From DQG towards DQG+T1+T2, one inequality at a time: H₂BBH with B1–B2 at 1.9 Å, (3e, 5o)

The model geometry is planar C2v, with these bond lengths in Å: B1–B2 1.58; B1–H1 1.19; B2–H2, B2–H3 1.21. Angles: B2–B1–H1 180°, H2–B2–B1 121°. From there B1–B2 is set to 1.9 Å, the pieces moving rigidly. H is the Coulomb Hamiltonian of 3 electrons in the 5 natural orbitals of a ²B₁ CASSCF/def2-SVP solution, with 5 inner orbitals (4 a₁, 1 b₂) kept full. This finite model is defined by its integrals in double precision, and its lower bounds say nothing about the continuum.

Orbitals (C2v labels; main atomic weights):
1 (a₁): σ(B1–B2); B2 2p 34%, B1 2s 31%, B1 2p 26%
2 (b₁): π(B1–B2); B1 2p 76%, B2 2p 23%
3 (a₁): σ*(B1–B2); B2 2p 34%, B1 2s 31%, B2 2s 20%
4 (b₂): mixed; B1 2p 63%, H2/H3 1s 10%, non-valence 22%
5 (b₁): π*(B1–B2); B2 2p 66%, B1 2p 23%, non-valence 11%

The determinant Φ with occupations |21000⟩ and unpaired spins up lies at −50.9475 hartree. E is H's lowest doublet eigenvalue, in millihartree (mEh) from there, and −E will be called the correlation energy. Starting from the DQG lower bound, how much does each short violated inequality of type T1 or T2 buy?

Energy bounds are rounded outwards (lower ones down, upper ones up). The gaps and percentages that follow come from the printed numbers, and are rounded up where marked ≤.

⟨H⟩ is linear in the one- and two-electron density matrices (the moments), so its minimum under conditions that every state obeys is a lower bound, here certified in interval arithmetic. The minimizing moments are called the optimum. With annihilators a, occupations n = a†a and their total N, ⟨B†B⟩ ≥ 0 for any linear combination B of monomials aa (D), a†a† (Q) or a†a (G). For aaa (T1) or a†aa (T2), the three-electron terms cancel in ⟨B†B + BB†⟩ ≥ 0. With S_z = S = 1/2, the sum rules are ⟨X(N↑ − 2)⟩ = ⟨X(N↓ − 1)⟩ = ⟨XS₊⟩ = 0 for X = 1 or a†a.

Full CI (12 ²B₁ functions) gives a state Ψ with the leading weights |21000⟩ 0.971, |10101⟩ 0.011, |01200⟩ 0.0079, |01020⟩ 0.0067, |11100⟩ 0.0025, |01002⟩ 0.00057 and occupations 1.955, 0.989, 0.030, 0.013, 0.013. Ψ proves E ≤ −31.2045 and is numerically exact, so a lower bound's gap to that is its own slack. DQG gives E ≥ −31.529, a gap of 1.0% of the correlation energy, and DQG+T1+T2 gives E ≥ −31.2046 (≤ 0.00033%, in 0.2 s). Each step below finds a few monomials that expose a violation in the last optimum, imposes the condition on all their combinations (a small block of its matrix), and minimizes again. Progress is given as a share of the way from DQG to DQG+T1+T2. Moments are uncertified, and those of the DQG optimum include the occupations 1.954, 0.988, 0.030, 0.014, 0.013.

Step 1. The optimum violates T2 on orbitals 3 [σ*(B1–B2)] and 4 [mixed]. For B = a†₄↑a₄↓a₃↑ (braces are anticommutators), {B†, B} = n₃↑(1−n₄↑)n₄↓ + (1−n₃↑)n₄↑(1−n₄↓) = n₄↑ − n₃↑n₄↑ + n₃↑n₄↓ − n₄↑n₄↓ has the rounded mean 0.0000 in Ψ, but −0.0002 in that optimum. Then E ≥ −31.517, up by 0.012, and 3.7% of the way.

Step 2. The optimum violates T2 on orbitals 1 [σ(B1–B2)], 2 [π(B1–B2)], 3 [σ*(B1–B2)] and 5 [π*(B1–B2)]. Take B₁ = a†₃↓a₂↑a₁↑, B₂ = a†₁↓a₅↑a₁↑ and B₃ = a†₃↓a₅↑a₃↑.
rounded mean of | Ψ | after step 1
{B₁†, B₁} = n₁↑n₂↑(1−n₃↓) + (1−n₁↑)(1−n₂↑)n₃↓ = n₃↓ + n₁↑n₂↑ − n₁↑n₃↓ − n₂↑n₃↓ | 0.97107 | 0.97060
{B₂†, B₂} = n₁↑(1−n₁↓)n₅↑ + (1−n₁↑)n₁↓(1−n₅↑) | 0.00757 | 0.00773
{B₃†, B₃} = n₃↑(1−n₃↓)n₅↑ + (1−n₃↑)n₃↓(1−n₅↑) | 0.00323 | 0.00338
{B₁†, B₂} = −[n₁↑ + (1−n₁↑)]a†₁↓a†₂↑a₅↑a₃↓ = −a†₁↓a†₂↑a₅↑a₃↓ | −0.08380 | −0.08543
{B₁†, B₃} = [(1−n₃↓) + n₃↓]a†₁↑a†₂↑a₅↑a₃↑ = a†₁↑a†₂↑a₅↑a₃↑ | 0.05163 | 0.05461
{B₂†, B₃} = [n₅↑ + (1−n₅↑)]a†₁↑a†₃↓a₃↑a₁↓ = a†₁↑a†₃↓a₃↑a₁↓ | −0.00405 | −0.00417
For B = B₁ + 7B₂ − 7B₃, the last column gives ⟨B†B + BB†⟩ = 0.97060 + 49×0.00773 + 49×0.00338 − 14×0.08543 − 14×0.05461 + 98×0.00417 = −0.03691, against 0.00115 in Ψ. Then E ≥ −31.455, up by 0.062, and 23% of the way.

Step 3. The optimum violates T2 on orbitals 4 [mixed] and 5 [π*(B1–B2)]. For B = a†₄↓a₅↑a₄↑, {B†, B} = n₄↑(1−n₄↓)n₅↑ + (1−n₄↑)n₄↓(1−n₅↑) = n₄↓ − n₄↑n₄↓ + n₄↑n₅↑ − n₄↓n₅↑ has the rounded mean 0.0000 in Ψ, but −0.0006 in that optimum. Then E ≥ −31.381, up by 0.074, and 46% of the way.

Step 4. The optimum violates T2 on orbitals 1 [σ(B1–B2)], 2 [π(B1–B2)] and 3 [σ*(B1–B2)]. Take B₁ = a†₃↓a₂↑a₁↑ and B₂ = a†₁↓a₃↑a₂↑.
rounded mean of | Ψ | after step 3
{B₁†, B₁} = n₁↑n₂↑(1−n₃↓) + (1−n₁↑)(1−n₂↑)n₃↓ = n₃↓ + n₁↑n₂↑ − n₁↑n₃↓ − n₂↑n₃↓ | 0.9711 | 0.9714
{B₂†, B₂} = (1−n₁↓)n₂↑n₃↑ + n₁↓(1−n₂↑)(1−n₃↑) | 0.0079 | 0.0075
{B₁†, B₂} = [n₂↑ + (1−n₂↑)]a†₁↑a†₁↓a₃↓a₃↑ = a†₁↑a†₁↓a₃↓a₃↑ | −0.0877 | −0.0880
For B = B₁ + 10B₂, the last column gives ⟨B†B + BB†⟩ = 0.9714 + 100×0.0075 − 20×0.0880 = −0.0386, against 0.0071 in Ψ. Then E ≥ −31.343, up by 0.038, and 57% of the way.

Step 5. The optimum violates T2 on orbitals 1 [σ(B1–B2)], 2 [π(B1–B2)], 3 [σ*(B1–B2)] and 5 [π*(B1–B2)]. Take B₁ = a†₃↓a₂↑a₁↑, B₂ = a†₁↓a₃↑a₂↑ and B₃ = a†₁↓a₅↑a₁↑.
rounded mean of | Ψ | after step 4
{B₁†, B₁} = n₁↑n₂↑(1−n₃↓) + (1−n₁↑)(1−n₂↑)n₃↓ = n₃↓ + n₁↑n₂↑ − n₁↑n₃↓ − n₂↑n₃↓ | 0.97107 | 0.97097
{B₂†, B₂} = (1−n₁↓)n₂↑n₃↑ + n₁↓(1−n₂↑)(1−n₃↑) | 0.00793 | 0.00799
{B₃†, B₃} = n₁↑(1−n₁↓)n₅↑ + (1−n₁↑)n₁↓(1−n₅↑) | 0.00757 | 0.00782
{B₁†, B₂} = [n₂↑ + (1−n₂↑)]a†₁↑a†₁↓a₃↓a₃↑ = a†₁↑a†₁↓a₃↓a₃↑ | −0.08769 | −0.08810
{B₁†, B₃} = −[n₁↑ + (1−n₁↑)]a†₁↓a†₂↑a₅↑a₃↓ = −a†₁↓a†₂↑a₅↑a₃↓ | −0.08380 | −0.08494
{B₂†, B₃} = [(1−n₁↓) + n₁↓]a†₂↑a†₃↑a₅↑a₁↑ = a†₂↑a†₃↑a₅↑a₁↑ | 0.00750 | 0.00722
For B = B₁ + 7B₂ + 5B₃, the last column gives ⟨B†B + BB†⟩ = 0.97097 + 49×0.00799 + 25×0.00782 − 14×0.08810 − 10×0.08494 + 70×0.00722 = −0.01942, against 0.00823 in Ψ. Then E ≥ −31.323, up by 0.020, and 64% of the way.

Step 6. The optimum violates T2 on orbitals 1 [σ(B1–B2)], 2 [π(B1–B2)], 3 [σ*(B1–B2)], 4 [mixed] and 5 [π*(B1–B2)]. Take B₁ = a†₄↓a₂↑a₁↑, B₂ = a†₄↓a₅↑a₃↑ and B₃ = a†₁↓a₄↑a₂↑, with {B₂†, B₃} = 0.
rounded mean of | Ψ | after step 5
{B₁†, B₁} = n₁↑n₂↑(1−n₄↓) + (1−n₁↑)(1−n₂↑)n₄↓ = n₄↓ + n₁↑n₂↑ − n₁↑n₄↓ − n₂↑n₄↓ | 0.97148 | 0.97162
{B₂†, B₂} = n₃↑(1−n₄↓)n₅↑ + (1−n₃↑)n₄↓(1−n₅↑) | 0.00955 | 0.00943
{B₃†, B₃} = (1−n₁↓)n₂↑n₄↑ + n₁↓(1−n₂↑)(1−n₄↑) | 0.00945 | 0.00918
{B₁†, B₂} = [(1−n₄↓) + n₄↓]a†₁↑a†₂↑a₅↑a₃↑ = a†₁↑a†₂↑a₅↑a₃↑ | 0.05163 | 0.05208
{B₁†, B₃} = [n₂↑ + (1−n₂↑)]a†₁↑a†₁↓a₄↓a₄↑ = a†₁↑a†₁↓a₄↓a₄↑ | −0.08049 | −0.08082
For B = B₁ − 5B₂ + 8B₃, the last column gives ⟨B†B + BB†⟩ = 0.97162 + 25×0.00943 + 64×0.00918 − 10×0.05208 − 16×0.08082 = −0.01903, against 0.01089 in Ψ. Then E ≥ −31.316, up by 0.007, and 66% of the way.

Step 7. The optimum violates T2 on orbitals 1 [σ(B1–B2)], 2 [π(B1–B2)], 3 [σ*(B1–B2)] and 5 [π*(B1–B2)]. Take B₁ = a†₃↓a₂↑a₁↑, B₂ = a†₁↓a₃↑a₂↑ and B₃ = a†₃↓a₅↑a₃↑.
rounded mean of | Ψ | after step 6
{B₁†, B₁} = n₁↑n₂↑(1−n₃↓) + (1−n₁↑)(1−n₂↑)n₃↓ = n₃↓ + n₁↑n₂↑ − n₁↑n₃↓ − n₂↑n₃↓ | 0.97107 | 0.97093
{B₂†, B₂} = (1−n₁↓)n₂↑n₃↑ + n₁↓(1−n₂↑)(1−n₃↑) | 0.00793 | 0.00806
{B₃†, B₃} = n₃↑(1−n₃↓)n₅↑ + (1−n₃↑)n₃↓(1−n₅↑) | 0.00323 | 0.00338
{B₁†, B₂} = [n₂↑ + (1−n₂↑)]a†₁↑a†₁↓a₃↓a₃↑ = a†₁↑a†₁↓a₃↓a₃↑ | −0.08769 | −0.08823
{B₁†, B₃} = [(1−n₃↓) + n₃↓]a†₁↑a†₂↑a₅↑a₃↑ = a†₁↑a†₂↑a₅↑a₃↑ | 0.05163 | 0.05212
{B₂†, B₃} = −[n₃↑ + (1−n₃↑)]a†₂↑a†₃↓a₅↑a₁↓ = −a†₂↑a†₃↓a₅↑a₁↓ | −0.00474 | −0.00435
For B = B₁ + 8B₂ − 4B₃, the last column gives ⟨B†B + BB†⟩ = 0.97093 + 64×0.00806 + 16×0.00338 − 16×0.08823 − 8×0.05212 + 64×0.00435 = −0.00939, against 0.01755 in Ψ. Then E ≥ −31.310, up by 0.006, and 68% of the way.

Step 8. The optimum violates T2 on orbitals 1 [σ(B1–B2)], 2 [π(B1–B2)], 3 [σ*(B1–B2)] and 5 [π*(B1–B2)]. Take B₁ = a†₃↓a₂↑a₁↑, B₂ = a†₁↓a₃↑a₂↑, B₃ = a†₁↓a₂↑a₁↑ and B₄ = a†₃↓a₅↑a₃↑, with {B₃†, B₄} = 0.
rounded mean of | Ψ | after step 7
{B₁†, B₁} = n₁↑n₂↑(1−n₃↓) + (1−n₁↑)(1−n₂↑)n₃↓ = n₃↓ + n₁↑n₂↑ − n₁↑n₃↓ − n₂↑n₃↓ | 0.97107 | 0.97089
{B₂†, B₂} = (1−n₁↓)n₂↑n₃↑ + n₁↓(1−n₂↑)(1−n₃↑) | 0.00793 | 0.00807
{B₃†, B₃} = n₁↑(1−n₁↓)n₂↑ + (1−n₁↑)n₁↓(1−n₂↑) | 0.00323 | 0.00342
{B₄†, B₄} = n₃↑(1−n₃↓)n₅↑ + (1−n₃↑)n₃↓(1−n₅↑) | 0.00323 | 0.00336
{B₁†, B₂} = [n₂↑ + (1−n₂↑)]a†₁↑a†₁↓a₃↓a₃↑ = a†₁↑a†₁↓a₃↓a₃↑ | −0.08769 | −0.08807
{B₁†, B₃} = −[n₁↑n₂↑ − (1−n₁↑)(1−n₂↑)]a†₁↓a₃↓ = (1 − n₁↑ − n₂↑)a†₁↓a₃↓ | 0.02160 | 0.02505
{B₁†, B₄} = [(1−n₃↓) + n₃↓]a†₁↑a†₂↑a₅↑a₃↑ = a†₁↑a†₂↑a₅↑a₃↑ | 0.05163 | 0.05217
{B₂†, B₃} = −[(1−n₁↓)n₂↑ − n₁↓(1−n₂↑)]a†₃↑a₁↑ = (n₁↓ − n₂↑)a†₃↑a₁↑ | −0.00175 | −0.00200
{B₂†, B₄} = −[n₃↑ + (1−n₃↑)]a†₂↑a†₃↓a₅↑a₁↓ = −a†₂↑a†₃↓a₅↑a₁↓ | −0.00474 | −0.00452
For B = B₁ + 6B₂ − 4B₃ − 7B₄, the last column gives ⟨B†B + BB†⟩ = 0.97089 + 36×0.00807 + 16×0.00342 + 49×0.00336 − 12×0.08807 − 8×0.02505 − 14×0.05217 + 48×0.00200 + 84×0.00452 = −0.03117, against 0.00076 in Ψ. Then E ≥ −31.276, up by 0.034, and 78% of the way.

Some later steps, taken in the same way:
step | type | the block's lowest eigenvalue | E ≥ | of the way | gap over −E
10 | T2 | −0.00019 | −31.230 | 92% | 0.082%
15 | T2 | −0.000058 | −31.210 | 98% | 0.018%
17 | T2 | −0.000003 | −31.206 | 99.6% | 0.0048%

At step 10, withdrawing the block of step 1, 2, 3, 4, 5, 6, 7 or 8 would cost under 0.001, 0.153, 0.020, under 0.001, under 0.001, 0.010, under 0.001 or 0.056 mEh. After step 17 the search finds nothing more to add.